Casimir bounds for Cu₈ as a triangulated polyhedron with 8 vertices

All 8 sites are Cu²⁺ (s = 1/2). H = Σ J Sᵢ·Sⱼ over 18 bonds (model values, cm⁻¹):
J = 100 on 5–7, 6–8
J = 40 on 1–2, 1–4, 1–7, 2–3, 2–4, 2–5, 2–7, 3–4, 3–5, 4–5, 4–6, 4–7, 5–6, 5–8, 6–7, 7–8
Bound E₀, the lowest of its 256 energies, by splitting H into solvable pieces.

Bounds are rounded outwards (lower ones down, upper ones up). Gaps, the slack and its shares come from the printed numbers.

If H is a sum of pieces, E₀ is at least the sum of their lowest eigenvalues. S(A) sums the spins on the sites A, so S(A)² = Σ s(s+1) + 2Σ Sᵢ·Sⱼ. Two such spins of sizes a and b, coupled to c (written a ⊗ b → c), have S(A)·S(B) = [c(c+1) − a(a+1) − b(b+1)]/2. Images are under (1 3)(5 7).

Minimizing each bond, E₀ ≥ −16×40×(1/2)×(1/2 + 1) − 2×100×(1/2)×(1/2 + 1) = −630. That would need S₄·S(1,2,3,5,6,7) = −6×0.75 = −4.5, below its minimum −2.

A star is a site with some of its neighbours. A linear program shares the couplings among stars:
  40 S₄·S(1,2,3,5,7) ≥ −40×(1/2)×(5/2 + 1) = −70
  40 S₂·S(1,3,5,7) ≥ −40×(1/2)×(2 + 1) = −60
  40 S₅·S(3,6,7) ≥ −40×(1/2)×(3/2 + 1) = −50; likewise S₇·S(1,5,6)
  30 S₈·S(5,6,7) ≥ −30×(1/2)×(3/2 + 1) = −37.5
  10 S₅·S(7,8) ≥ −10×(1/2)×(1 + 1) = −10; likewise S₇·S(5,8)
  40 S₆·S(4,8) ≥ −40×(1/2)×(1 + 1) = −40
  30 S₆·S₈ ≥ −30×(1/2)×(1/2 + 1) = −22.5
Pairs in several pieces get their full J: 2×40 + 2×10 = 100 on 5–7; 30 + 10 = 40 on 5–8; 40 + 2×30 = 100 on 6–8 (and pairs equivalent by symmetry). So E₀ ≥ −70 − 60 − 2×50 − 37.5 − 2×10 − 40 − 22.5 = −350. No weights do better: ⟨Sᵢ·Sⱼ⟩ = −0.5 on 1–2, 1–4, 2–3, 3–4; −0.25 on 1–7, 2–4, 2–5, 2–7, 3–5, 4–5, 4–6, 4–7, 5–6, 5–8, 6–7, 7–8; −0.75 on 5–7, 6–8 obeys all such inequalities at this energy. But it makes S(5,6,7,8)² = 3 + 2×(−4×0.25 − 2×0.75) = −2, below its minimum 0.

Adding triangles and tetrahedra:
  20 S(5,6,7,8)² ≥ 0
  10 S(1,2,4)² ≥ 10×(1/2)×(3/2) = 7.5; likewise S(2,3,4)²
  10 S(1,2,7)² ≥ 10×(1/2)×(3/2) = 7.5; likewise S(2,3,5)²
  10 S(1,4,7)² ≥ 10×(1/2)×(3/2) = 7.5; likewise S(3,4,5)²
  10 S(2,5,7)² ≥ 10×(1/2)×(3/2) = 7.5
  10 S(4,5,7)² ≥ 10×(1/2)×(3/2) = 7.5
  40 S₆·S(4,8) ≥ −40×(1/2)×(1 + 1) = −40
  20 S₅·S₇ ≥ −20×(1/2)×(1/2 + 1) = −15
  20 S₆·S₈ ≥ −20×(1/2)×(1/2 + 1) = −15
Pairs in several pieces get their full J: 2×20 = 40 on 1–2, 1–4, 1–7, 2–4, 2–5, 4–5; 40 + 3×20 = 100 on 5–7; 2×40 + 20 = 100 on 6–8 (and pairs equivalent by symmetry). Subtract the squares' s(s+1) terms, 320×0.75 = 240. So E₀ ≥ 2×7.5 + 2×7.5 + 2×7.5 + 7.5 + 7.5 − 40 − 15 − 15 − 240 = −250. Bicliques such as S(2,4)·S(1,3,5,7) gain nothing.

Any state's mean energy bounds E₀ from above. A collinear state with 2, 3, 6, 7 down frustrates 1–4, 2–3, 2–7, 4–5, 5–8, 6–7 and gives −2×25 − 10×10 + 6×10 = −90. In a coupled state Sᵢ acts as gᵢS(A) (projection theorem), with g = 1 at first. Joining A to B adds the energy K times the product S(A)·S(B), where K = Σ J gᵢgⱼ over the bonds between them:
  Align S(1,3) to 1: g = 1/2.
  Align S(2,4) to 1: g = 1/2, inner bonds 40×0.25 = 10.
  S₅ with S₇, 1/2 ⊗ 1/2 → 0: product (0 − 0.75 − 0.75)/2 = −0.75, K = 100, energy −75.
  S₆ with S₈, 1/2 ⊗ 1/2 → 0: product (0 − 0.75 − 0.75)/2 = −0.75, K = 100, energy −75.
  S(1,3) with S(2,4), 1 ⊗ 1 → 0: product (0 − 2 − 2)/2 = −2, K = 4×40×(1/2)×(1/2) = 40, energy −80.
So E₀ ≤ 10 − 2×75 − 80 = −220, with S = 0.

method | certified E₀ | relative gap to −226.3532
18 bonds | ≥ −630.00 | 178%
+ 220 stars | ≥ −350.00 | 55%
+ 21 triangles and tetrahedra | ≥ −250.00 | 10%
+ 59 bicliques | ≥ −250.00 | 10%
+ mixtures of S(A)², S(B)², S(A)·S(B) (<0.1 s) | ≥ −238.01 | 5.1%
SDP, ⟨O†O⟩ ≥ 0 for O linear in the spins (18 moments, <0.1 s) | ≥ −290.97 | 29%
SDP, O quadratic (132 moments, <0.1 s) | ≥ −226.3548 | <0.001%
collinear | ≤ −90.00 | 60%
coupled | ≤ −220.00 | 2.8%
diagonalization (blocks ≤ 28, <0.1 s) | −226.3533 to −226.3532 | 0

Uncertified ⟨Sᵢ·Sⱼ⟩, averaged over images, in the ground state (coupled state in brackets): −0.482 (−0.500) on 1–2, −0.469 (−0.500) on 1–4, −0.094 (0.000) on 1–7, 0.243 (0.250) on 2–4, −0.018 (0.000) on 2–5, −0.017 (0.000) on 4–5, −0.133 (0.000) on 4–6, 0.003 (0.000) on 5–6, −0.713 (−0.750) on 5–7, −0.004 (0.000) on 5–8, −0.729 (−0.750) on 6–8. The last split's slack, −226.3532 + 250 = 23.6468, divides among its pieces by how far their means in that state (from unrounded correlations) exceed their minima:
piece | mean | minimum | share with images
10 S(1,4,7)² | 10.9 | 7.5 | 29%
10 S(1,2,7)² | 10.6 | 7.5 | 26%
40 S₆·S(4,8) | −34.5 | −40 | 23%
20 S(5,6,7,8)² | 2.2 | 0 | 9%
10 S(1,2,4)² | 8.35 | 7.5 | 7%
20 S₅·S₇ | −14.26 | −15 | 3%
20 S₆·S₈ | −14.59 | −15 | 2%
10 S(4,5,7)² | 7.54 | 7.5 | <0.5%
10 S(2,5,7)² | 7.5004 | 7.5 | <0.5%
Rounding makes the shares total 99%.

Diagonalization finds S = 0 for the ground state. It puts other total spins, led by 1, above −188.29, so at least 38.0632 cm⁻¹ higher.